A moment hierarchy for spins 1/2 on a fullerene cage of 12 pentagons and 2 hexagons

All 24 sites have spin s = 1/2. H = Σ J Sᵢ·Sⱼ over 36 bonds:
J = 1 on the path 1–2–…–24, 1–5, 1–8, 2–11, 3–13, 4–15, 6–16, 7–18, 9–19, 10–21, 12–22, 14–23, 17–24, 20–24
It has 1.7×10⁷ states and 24 site symmetries. Enclose its ground-state energy E₀.

Bounds are rounded outwards (lower ones down, upper ones up). Gaps and percentages come from the printed bounds.

Luttinger–Tisza. As a matrix, J + diag(μ) ⪰ 0 for μ = 2.45 on {1,2,8,9,10,11,14,15,16,17,23,24} and 2.23 on {3…7,12,13,18…22}. Then H + ½Σ μSᵢ² is a sum of squares, and E₀ ≥ −½Σ μ s(s+1) = −½(12×2.45×0.75 + 12×2.23×0.75) ≥ −21.060. With s² instead, unentangled states have ⟨H⟩ ≥ −7.020.

Or split H into solvable pieces and their symmetry images, and add up the minima. S(A) sums the spins on the sites A:
  0.5 S₁·S(2,5,8) ≥ −0.5×(1/2)×(3/2 + 1) = −0.625 [12 images]
  0.5 S₃·S(2,4,13) ≥ −0.5×(1/2)×(3/2 + 1) = −0.625 [12 images]
Pairs in several pieces get their full J: 2×0.5 = 1 on 1–2, 1–5, 3–4 (and pairs equivalent by symmetry). So E₀ ≥ −12×0.625 − 12×0.625 = −15. Luttinger–Tisza's optimum would make 0.5 S₁·S(2,5,8) ≈ −0.92, below its minimum.

Singlets on 1–5, 2–11, 3–13, 4–15, 6–16, 7–18, 8–9, 10–21, 12–22, 14–23, 17–24, 19–20 give E₀ ≤ −12×0.75 = −9.

Matrix-product states of spin 0 keeping 10, 30, 100 and 300 multiplets (13 s) certify E₀ ≤ −11.404, −11.654, −11.713 and −11.719. From below, minimize ⟨H⟩ over moments that obey ⟨O†O⟩ ≥ 0 for O in a growing span of operators, and two commutator conditions that any ground state meets. Quadratics are Sᵢ·Sⱼ, Sᵢ×Sⱼ and the symmetric traceless tensors SᵢᵃSⱼᵇ. Gaps are relative to the best trial energy, −11.719:
  the identity and the 24 spins, which is Luttinger–Tisza with the best μ (19 moments, <0.1 s): E₀ ≥ −21.035, gap 79%
  + quadratics on the 36 bonds (116 moments, 0.1 s): E₀ ≥ −13.422, gap 15%
  + quadratics on 108 pairs within distance 2 (637 moments, 1 s): E₀ ≥ −12.890, gap 10%
  + quadratics on all 276 pairs (1455 moments, 11 s): E₀ ≥ −12.483, gap 6.5%
  + ⟨[H, Sᵢ·Sⱼ×Sₖ]⟩ = 0 (1455 moments, 10 s): E₀ ≥ −12.460, gap 6.3%
  + ⟨[O†, [H, O]]⟩ ≥ 0 (1455 moments, 32 s): E₀ ≥ −12.365, gap 5.5%
  + Sᵢ(Sⱼ·Sₖ) and Sᵢ·Sⱼ×Sₖ on connected sites (2710 moments, 49 s): E₀ ≥ −12.053, gap 2.9%
So −0.5023 ≤ E₀/24 ≤ −0.4882. Entanglement gains at least −7.02 + 11.719 = 4.699, and the enclosure's width, 0.334, is 7.1% of that.

The quadratics gain 8.552 in reaching −12.483. That bound falls to −12.754 (3% of the gain lost) without Sᵢ·Sⱼ, falls to −12.955 (6% of the gain lost) without Sᵢ×Sⱼ and falls to −12.499 (under 1% of the gain lost) without the tensors.

Uncertified mean ⟨Sᵢ·Sⱼ⟩ in the last relaxation (trial state in brackets), for 138 of the 276 pairs:
  distance 1: −0.396 (−0.403) on 12 pairs like 1–2, −0.240 (−0.203) on 12 pairs like 1–5, −0.368 (−0.370) on 12 pairs like 3–4
  distance 2: 0.072 (0.075) on 24 pairs like 1–3, 0.039 (0.032) on 24 pairs like 1–4, 0.172 (0.174) on 12 pairs like 1–9, 0.100 (0.096) on 12 pairs like 3–5
  distance 3: −0.150 (−0.179) on 6 pairs like 1–10
  distance 4: 0.009 (0.013) on 12 pairs like 1–14
  distance 5: −0.008 (−0.003) on 12 pairs like 1–23
The pieces' gap of 28% arises as the trial state's unrounded correlations give 0.5 S₁·S(2,5,8) ≈ −0.50 against −0.625 and 0.5 S₃·S(2,4,13) ≈ −0.47 against −0.625.

With ⟨H⟩ at most the trial energy, quadratics and commutators certify that in any ground state ⟨Sᵢ·Sⱼ⟩, averaged over the 12 pairs like 1–5, is in [−0.551, −0.083], out of [−0.75, 0.25]. Likewise S(S+1) ≤ 6.4, so the total spin is at most 2.